Weighted clusters for the spin-1 bilinear-biquadratic model on a five-coordinated hexagonal net, J = (1, 1, 0.2), b = 0.2

Spins 1 sit on an infinite five-coordinated hexagonal net. Its 3D cell has six sites (A1 to A6), and A1(1,1,0) is A1 shifted by (1,1,0) cells. Each cell's 15 bonds form three symmetry classes:
class 1, J₁ = 1: A1–A1(1,1,0), A2–A2(1,0,0), A3–A3(1,0,0), A4–A4(0,1,0), A5–A5(0,1,0), A6–A6(1,1,0) (making chains)
class 2, J₂ = 1: A1–A6(0,0,1), A2–A3, A4–A5 (making dimers)
class 3, J₃ = 0.2: A1–A2, A1–A2(0,1,0), A3–A4, A3–A4(−1,−1,0), A5–A6, A5–A6(1,0,0) (making chains)
H = Σ J [Sᵢ·Sⱼ + b (Sᵢ·Sⱼ)²] counts each bond once, with b = 0.2 and ħ = 1. Bound the ground-state energy per site, e.

Bounds are rounded outwards (lower ones down, upper ones up). Gaps and percentages come from the printed numbers.

Let c₁, c₂, c₃ be the means of ⟨S·S⟩ over each class and q₁, q₂, q₃ those of ⟨(S·S)²⟩ over each class. Then e = c₁ + 0.5 c₂ + 0.2 c₃ + 0.2 q₁ + 0.1 q₂ + 0.04 q₃. One bond has S·S = −2, −1, 1 at total spin 0, 1, 2, with levels −1.2, −0.8, 1.2 in classes 1 and 2; −0.24, −0.16, 0.24 in class 3. Term by term, e ≥ −(3/2) × 1.2 − 0.24 = −2.0400.

Any state bounds e from above. These repeat a unit along the given cell vectors, perhaps with commuting or disjoint gates on top, so that interval arithmetic can evaluate them on the infinite lattice.
optimized unit | repeated by | e ≤
24 unentangled spins | (2,0,0) (1,0,−1) (0,2,0) | −0.9463
two 8-site and two 4-site clusters | (2,2,0) (1,−1,0) (0,1,1) | −1.1004
two 8-site and two 4-site clusters joined by two 3-site and six 2-site gates | (2,0,0) (1,2,0) (1,0,1) | −1.1687

For Anderson's cluster bound, spread one cell's total couplings, 6 for c₁, 3 for c₂, 1.2 for c₃, 1.2 for q₁, 0.6 for q₂ and 0.24 for q₃, over the matching terms in a cluster, to make an operator W. Averaged over its symmetry copies, ⟨W⟩ = 6e in the ground state, so e ≥ λ/6 for its lowest eigenvalue λ. The weights can be tuned, and other terms added with weights that cancel over equivalent places, since neither changes that average. These are five of 31 clusters tried with tuned weights, each the best trade-off of bound and simplicity in its size range, except IV, picked as a weaker contrast:
I, A1 with its five neighbours: A1, A6(0,0,1), A2, A2(0,1,0), A1(1,1,0), A1(−1,−1,0)
II, A1 with four of its five neighbours and two further sites: A1, A2, A2(0,1,0), A1(1,1,0), A1(−1,−1,0), A6(1,1,1), A6(−1,−1,1)
III, A1 with its five neighbours and two further sites: A1, A6(0,0,1), A2, A2(0,1,0), A1(1,1,0), A1(−1,−1,0), A6(1,1,1), A6(−1,−1,1)
IV, a square with four of its twelve neighbours: A1, A6(0,0,1), A6(1,1,1), A1(1,1,0), A2(0,1,0), A5(0,0,1), A2(1,1,0), A5(0,1,1)
V, a class-1 bond with six of its eight neighbours and two further sites: A1, A1(1,1,0), A2(0,1,0), A2(1,1,0), A6(0,0,1), A6(1,1,1), A1(−1,−1,0), A1(2,2,0), A6(−1,−1,1), A6(2,2,1)

The table has certified lower bounds on e, with the number of free weights in brackets. The gap is from a row's best bound to the best trial state's energy, relative to 1.6220, that state's depth below the infinite-temperature energy 34/75.
cluster | sites | bonds by class | equal weights | tuned weights | added pair terms | added four-site terms | gap | seconds
I | 6 | 2+1+2 | −1.3768 | none free | none free | none free | 13% | <0.1
II | 7 | 2+2+2 | −1.5041 | none free | −1.5038 (2) | none free | 21% | 0.2
III | 8 | 4+3+2 | −1.4108 | −1.3586 (4) | −1.3586 (8) | −1.3585 (16) | 12% | 1
IV | 8 | 4+2+4 | −1.5926 | −1.5194 (2) | none free | none free | 22% | 0.5
V | 10 | 7+4+2 | −1.4342 | −1.3548 (10) | −1.3476 (20) | not run | 11% | 29
On V, tuned weights close 30% of the gap from −1.4342 and added pair terms 2.7%. The 6 sites of I beat the 8 of IV by 0.1426.

Number the sites of III from 1 to 8. Each row's terms share its weight evenly.
for | terms | equal weight | mean in a ground state of that W | tuned weight
c₁ | 1–5, 1–6 | 3 | −1.294 | 4.4
c₁ | 2–7, 2–8 | 3 | −1.385 | 1.6
c₂ | 1–2 | 1 | −0.997 | 2.3
c₂ | 5–7, 6–8 | 2 | −1.426 | 0.7
c₃ | 1–3, 1–4 | 1.2 | −0.977 | 1.2
q₁ | 1–5, 1–6 | 0.6 | 2.249 | 0.8
q₁ | 2–7, 2–8 | 0.6 | 2.346 | 0.4
q₂ | 1–2 | 0.2 | 1.974 | 0.3
q₂ | 5–7, 6–8 | 0.4 | 2.441 | 0.3
q₃ | 1–3, 1–4 | 0.24 | 1.943 | 0.24
Equal weights let c₂ be −1.426 on 5–7 but −0.997 on the equivalent 1–2. Tuning gives these two terms the weights 0.35 and 2.3, and both means become −1.270 in a mixture of the tuned W's lowest states. For total Sᶻ = 0, 1, 2, 3, 4, W's lowest levels are −8.1515, −8.1515, −8.1515, −7.8314, −7.3004, and no other sector goes below the least of them. With these rounded weights, interval Cholesky factorization proves W ≥ −8.1515, so e ≥ −1.3586.

The best lower bound is the table's entry for V with added pair terms, whose certificate isn't printed. So −1.3476 ≤ e ≤ −1.1687, which is 0.2224 to 0.4013 below the unentangled state's −0.9463.
uncertified mean | optimum of cluster V | best trial state | difference × coefficient in e
c₁ | −1.2607 | −1.2076 | 0.0531
c₂ | −1.2481 | −1.2449 | 0.0016
c₃ | −1.0801 | −0.2615 | 0.1637
q₁ | 2.2395 | 2.1622 | −0.0155
q₂ | 2.2308 | 2.2245 | −0.0006
q₃ | 2.0563 | 1.4680 | −0.0235
The last column adds up to 0.1788, which differs from cluster V's gap of 0.1789 owing to rounding.

Retuning cluster III, without added terms, at other values of b gives these bounds, beside some of its uncertified means:
b | e ≥ | q₁ | q₂ | q₃
−0.4 | −3.7266 | 2.48 | 2.39 | 1.88
−0.2 | −2.9222 | 2.44 | 2.36 | 1.88
0 | −2.1310 | 2.38 | 2.32 | 1.89
0.4 | −0.6143 | 2.16 | 2.18 | 1.87
0.6 | 0.0094 | 1.13 | 1.49 | 1.48
1 | 0.8114 | 1.03 | 1.24 | 1.28
Used as a trial state at another b, the original ground state has energy e + (q₁ + 0.5 q₂ + 0.2 q₃)(b − 0.2), which can't be below that row's bound. Since e ≤ −1.1687, b = 0.6 gives q₁ + 0.5 q₂ + 0.2 q₃ ≥ (0.0094 + 1.1687)/0.4 ≥ 2.945 and b = −0.4 gives q₁ + 0.5 q₂ + 0.2 q₃ ≤ (−3.7266 + 1.1687)/(−0.6) ≤ 4.264.